A one-dimensional mixture of three Bose gases and two Fermi gases with contact repulsion

Spinless particles fill an infinite line, with ħ = 1, total density 1 and pair potentials λc δ(x − x′). We bound the ground-state energy per particle, E, at λ = 0.02, 0.2, 1 and 10.

Species | Density | Mass | c with A | c with B | c with C | c with D | c with E
A (boson) | 0.1 | 1 | 5 | 1 | 3 | 1 | 0
B (boson) | 0.3 | 1 | 1 | 3 | 3 | 1 | 1
C (boson) | 0.4 | 1 | 3 | 3 | 6 | 3 | 1
D (fermion) | 0.1 | 1 | 1 | 1 | 3 | – | 3
E (fermion) | 0.1 | 1 | 0 | 1 | 1 | 3 | –

Bounds on E and e(γ) are rounded outwards (lower ones down, upper ones up). Gaps come from the printed numbers.

A Lieb–Liniger gas of density n, inverse mass μ and coupling g has the energy density μn³e(γ)/2, with γ = g/(μn). Here e rises from γ at weak coupling to π²/3, and is enclosed from its integral equation, at the unrounded γ. The lowest state of any symmetry is bosonic, so this is a lower bound for any set of species that share μ and g. Split H into such pieces, where the μ's of those that hold a species add to at most its 1/mass, and the g's of those that hold a pair to at most its λc. The pieces' energies add to a lower bound. Like fermions never meet, so their coupling counts as ∞.

λ | Piece | n | μ | g | γ | e(γ) ≥ | Energy
0.02 | BCDE | 0.9 | 0.13 | 0.02 | 0.171 | 0.1428 | 0.006767
0.02 | ABC | 0.8 | 0.27 | 0.02 | 0.0926 | 0.08119 | 0.005612
0.02 | ACD | 0.6 | 0.11 | 0.02 | 0.303 | 0.2381 | 0.002829
0.02 | AC | 0.5 | 0.16 | 0.02 | 0.250 | 0.2009 | 0.002009
0.02 | BC | 0.7 | 0.23 | 0.02 | 0.124 | 0.1066 | 0.004205
0.02 | CD | 0.5 | 0.096 | 0.02 | 0.417 | 0.3136 | 0.001882
0.02 | DE | 0.2 | 0.046 | 0.04 | 4.35 | 1.653 | 0.000304
0.02 | A | 0.1 | 0.46 | 0.04 | 0.870 | 0.5735 | 0.000132
0.02 | D | 0.1 | 0.618 | ∞ | ∞ | 3.289 | 0.001016
0.02 | E | 0.1 | 0.824 | ∞ | ∞ | 3.289 | 0.001355
So E ≥ 0.02611.
0.2 | BCDE | 0.9 | 0.25 | 0.2 | 0.889 | 0.58352 | 0.05317
0.2 | ABC | 0.8 | 0.21 | 0.2 | 1.19 | 0.72902 | 0.03919
0.2 | ACD | 0.6 | 0.14 | 0.2 | 2.38 | 1.1753 | 0.01777
0.2 | AC | 0.5 | 0.11 | 0.2 | 3.64 | 1.5063 | 0.01036
0.2 | BC | 0.7 | 0.19 | 0.2 | 1.50 | 0.86379 | 0.02815
0.2 | CD | 0.5 | 0.1 | 0.2 | 4.00 | 1.5844 | 0.00990
0.2 | DE | 0.2 | 0.46 | 0.4 | 4.35 | 1.6532 | 0.00304
0.2 | A | 0.1 | 0.54 | 0.4 | 7.41 | 2.0868 | 0.00056
0.2 | D | 0.1 | 0.05 | ∞ | ∞ | 3.2898 | 0.00008
0.2 | E | 0.1 | 0.29 | ∞ | ∞ | 3.2898 | 0.00048
So E ≥ 0.1627.
1 | BCDE | 0.9 | 0.36 | 1 | 3.09 | 1.374 | 0.1803
1 | ABC | 0.8 | 0.3 | 1 | 4.17 | 1.618 | 0.1243
1 | ACD | 0.6 | 0.12 | 1 | 13.9 | 2.526 | 0.0327
1 | BC | 0.7 | 0.217 | 0.988 | 6.50 | 1.983 | 0.0738
1 | DE | 0.2 | 0.516 | 2 | 19.4 | 2.708 | 0.0056
1 | A | 0.1 | 0.58 | 3 | 51.7 | 3.049 | 0.0009
1 | B | 0.3 | 0.123 | 0.012 | 0.325 | 0.2533 | 0.0004
1 | C | 0.4 | 0.003 | 2.012 | 1680 | 3.282 | 0.0003
1 | D | 0.1 | 0.004 | ∞ | ∞ | 3.289 | 7×10⁻⁶
1 | E | 0.1 | 0.124 | ∞ | ∞ | 3.289 | 0.0002
So E ≥ 0.418. Unused coupling: AC 1, BC 0.012, CD 1.
10 | ABCD | 0.9 | 0.75 | 10 | 14.8 | 2.564 | 0.7009
10 | BCE | 0.8 | 0.25 | 10 | 50.0 | 3.042 | 0.1947
10 | DE | 0.2 | 0.25 | 30 | 600 | 3.268 | 0.0033
10 | A | 0.1 | 0.25 | 40 | 1600 | 3.281 | 0.0004
10 | E | 0.1 | 0.5 | ∞ | ∞ | 3.289 | 0.0008
So E ≥ 0.900. Unused coupling: AC 20, BB 10, BC 10, CC 40, CD 20.

From above, a group of species shares one Lieb–Liniger wavefunction, with μ averaged over its particles and g over its pairs. Groups that overlap are independent, and add the mean field λc n n′ for each two of their species. Separate domains divide the line; n is then the density inside one, and its energy is weighted by its share.

λ | Group | Domain (share) | n | μ | g | γ | e(γ) ≤ | Energy
0.02 | A | 1 (1) | 0.1 | 1 | 0.1 | 1.00 | 0.6393 | 0.000320
0.02 | BC | 1 (1) | 0.7 | 1 | 39/490 | 0.114 | 0.09827 | 0.016853
0.02 | D | 1 (1) | 0.1 | 1 | ∞ | ∞ | 3.290 | 0.001645
0.02 | E | 1 (1) | 0.1 | 1 | ∞ | ∞ | 3.290 | 0.001645
Mean field adds 0.008200, so E ≤ 0.02867.
0.2 | A | 1 (0.43) | 10/43 | 1 | 1 | 4.30 | 1.645 | 0.00445
0.2 | B | 1 (0.43) | 30/43 | 1 | 0.6 | 0.860 | 0.5687 | 0.04152
0.2 | D | 1 (0.43) | 10/43 | 1 | ∞ | ∞ | 3.290 | 0.00890
0.2 | C | 2 (0.57) | 40/57 | 1 | 1.2 | 1.71 | 0.9451 | 0.09308
0.2 | E | 2 (0.57) | 10/57 | 1 | ∞ | ∞ | 3.290 | 0.00506
Mean field adds 0.04659, so E ≤ 0.1996.
1 | A | 1 (0.44) | 5/22 | 1 | 5 | 22.0 | 2.769 | 0.0072
1 | B | 1 (0.44) | 15/22 | 1 | 3 | 4.40 | 1.664 | 0.1160
1 | D | 1 (0.44) | 5/22 | 1 | ∞ | ∞ | 3.290 | 0.0085
1 | C | 2 (0.56) | 5/7 | 1 | 6 | 8.40 | 2.184 | 0.2229
1 | E | 2 (0.56) | 5/28 | 1 | ∞ | ∞ | 3.290 | 0.0052
Mean field adds 0.2305, so E ≤ 0.591.
10 | A | 1 (0.14) | 5/7 | 1 | 50 | 70.0 | 3.110 | 0.0793
10 | E | 1 (0.14) | 5/7 | 1 | ∞ | ∞ | 3.290 | 0.0839
10 | BC | 2 (0.75) | 14/15 | 1 | 1950/49 | 42.6 | 3.003 | 0.9156
10 | D | 3 (0.11) | 10/11 | 1 | ∞ | ∞ | 3.290 | 0.1360
So E ≤ 1.215.

Method | λ = 0.02 | λ = 0.2 | λ = 1 | λ = 10
E ≥, pieces of one species (0.05 s per λ) | 0.01338 | 0.0618 | 0.118 | 0.150
E ≥, pieces of up to two species (0.2 s) | 0.02209 | 0.1267 | 0.299 | 0.529
E ≥, pieces of up to three species (0.3 s) | 0.02594 | 0.1610 | 0.409 | 0.769
E ≥, pieces of up to four species (0.3 s) | 0.02611 | 0.1627 | 0.418 | 0.900
E ≥, pieces of up to five species (0.3 s) | 0.02611 | 0.1627 | 0.418 | 0.900
E ≤, all independent | 0.02879 | 0.2159 | 0.889 | 7.851
E ≤, one group | 1.64494 | 1.6450 | 1.645 | 1.645
E ≤, all apart | 0.10297 | 0.4131 | 0.944 | 1.532
E ≤, best grouping | 0.02867 | 0.1996 | 0.591 | 1.215
best gap/upper bound | 8.9% | 18% | 29% | 26%